Weighted Anderson clusters for the spin-(½, 1, ½) Heisenberg three-leg ladder

Each cell n ∈ ℤ has spins aₙ, bₙ and cₙ of lengths ½, 1 and ½ (ħ = 1), and

H = Σₙ [aₙ·aₙ₊₁ + bₙ·bₙ₊₁ + cₙ·cₙ₊₁ + aₙ·bₙ + bₙ·cₙ].

Bound the ground-state energy per cell, e, by sharing each coupling among its copies in a finite cluster, equally and then optimally.

Gaps and percentage ranges come from the printed, rounded bounds, and the ranges are rounded outwards (lower ends down, upper ends up).

If the translates of K add up to H, then e is at least K's lowest level. All bounds are verified and rounded outwards. On the consecutive sites a₁, b₁, c₁, a₂, b₂, c₂ (written a₁…c₂), equal shares give

K = a₁·a₂ + b₁·b₂ + c₁·c₂ + (1/2) (a₁·b₁ + a₂·b₂ + b₁·c₁ + b₂·c₂).

The sectors of K begin at −4.0504 for total spin 0 (6 multiplets), −3.323 for 1 (13), −2.070 for 2 (11), −0.207 for 3 (5) and 2.5 for 4 (1). The lowest is a root of 16λ⁴ + 112λ³ + 216λ² + 92λ − 35. So e ≥ −4.051.

On b₁…b₃, equal shares give

K = a₂·a₃ + (1/2) (b₁·b₂ + b₂·b₃ + a₂·b₂ + a₃·b₃ + b₁·c₁ + b₂·c₂) + c₁·c₂.

The lowest sectors of K begin at −3.084 for total spin 0 (13 multiplets), −3.6524 for 1 (30), −2.741 for 2 (29) and −1.438 for 3 (17). So e ≥ −3.653.

The lowest multiplet has ⟨a₂·b₂⟩ = −0.55 and ⟨a₃·b₃⟩ = −0.65; ⟨b₁·c₁⟩ = −0.65 and ⟨b₂·c₂⟩ = −0.55. To first order, moving part of a positive coupling to a copy with a higher mean raises the level. Optimizing and rounding gives

K = a₂·a₃ + 0.5 b₁·b₂ + 0.5 b₂·b₃ + c₁·c₂ + 0.75 a₂·b₂ + 0.25 a₃·b₃ + 0.25 b₁·c₁ + 0.75 b₂·c₂.

The lowest sectors of K begin at −3.096 for total spin 0, −3.6253 for 1, −2.916 for 2 and −1.871 for 3. So e ≥ −3.626.

Matrix-product states of bond dimension χ give e ≤ −2.947 (χ = 2), −3.065 (χ = 4), −3.192 (χ = 8), −3.216 (χ = 16), −3.228 (χ = 32) and −3.230 (χ = 48). For 8 of the 17 clusters tried, picked by their results, the table has the lower bound with equal shares, that level's total spin, and the bound with optimized shares. A gap is the distance to −3.230 as a fraction of |e| ≈ 3.230.

cluster | spins | states | equal shares | total spin | gap | optimized | gap | time
a₁…c₂ | 6 | 144 | −4.051 | 0 | 25% | −4.051 | 25% | 0.02 s
b₁…b₃ | 7 | 432 | −3.653 | 1 | 13% | −3.626 | 12% | 0.03 s
c₁…a₄ | 8 | 576 | −3.744 | 0 | 16% | −3.712 | 15% | 0.08 s
a₁…b₃ | 8 | 864 | −3.614 | ½ | 12% | −3.532 | 9.3% | 0.1 s
b₁…c₃ | 8 | 864 | −3.614 | ½ | 12% | −3.532 | 9.3% | 0.09 s
b₁…a₄ | 9 | 1728 | −3.484 | 1 | 7.9% | −3.419 | 5.9% | 0.2 s
b₁…b₄ | 10 | 5184 | −3.537 | 0 | 9.5% | −3.403 | 5.4% | 0.4 s
a₁…b₄ | 11 | 10368 | −3.462 | ½ | 7.2% | −3.360 | 4.0% | 1 s

So −3.360 ≤ e ≤ −3.230. The lower bound comes from the row a₁…b₄, whose shares are listed below. Optimized, b₁…a₄ already beats the −3.462 of eleven spins with equal shares.

On a₁…b₄, the rounded shares below, listed from left to right, prove e ≥ −3.360. At the optimum, some state of the lowest level gives all copies of a term one mean. The means are uncertified.

term | copies' means at equal shares | new shares | common mean at the optimum | trial state
aₙ·aₙ₊₁ | −0.44, −0.35, −0.42 | 0.31, 0.49, 0.2 | −0.374 | −0.347
bₙ·bₙ₊₁ | −1.38, −1.16, −1.41 | 0.27, 0.49, 0.24 | −1.268 | −1.178
cₙ·cₙ₊₁ | −0.40, −0.42 | 0.46, 0.54 | −0.394 | −0.347
aₙ·bₙ | −0.70, −0.59, −0.57, −0.78 | 0.04, 0.54, 0.42, 0 | −0.664 | −0.679
bₙ·cₙ | −0.76, −0.59, −0.65 | 0.03, 0.65, 0.32 | −0.659 | −0.679

The classical energy is −2.5, so fluctuations deepen it by 29.2 to 34.4%. Linear spin-wave theory gives −3.1785, above [−3.360, −3.230].

With coupling J on bₙ·cₙ, the cluster b₁…b₃ has these rounded best shares. The upper bounds use χ ≤ 16.

J | equal-share bound | shares of bₙ·bₙ₊₁ | aₙ·bₙ | bₙ·cₙ | e ≥ | e ≤
0.25 | −3.351 | 0.5, 0.5 | 0.75, 0.25 | 0, 0.25 | −3.340 | −2.807
0.5 | −3.414 | 0.5, 0.5 | 0.7, 0.3 | 0.1, 0.4 | −3.399 | −2.917
1.5 | −3.994 | 0.5, 0.5 | 0.75, 0.25 | 0.25, 1.25 | −3.959 | −3.585
2 | −4.392 | 0.5, 0.5 | 0.75, 0.25 | 0.5, 1.5 | −4.350 | −3.996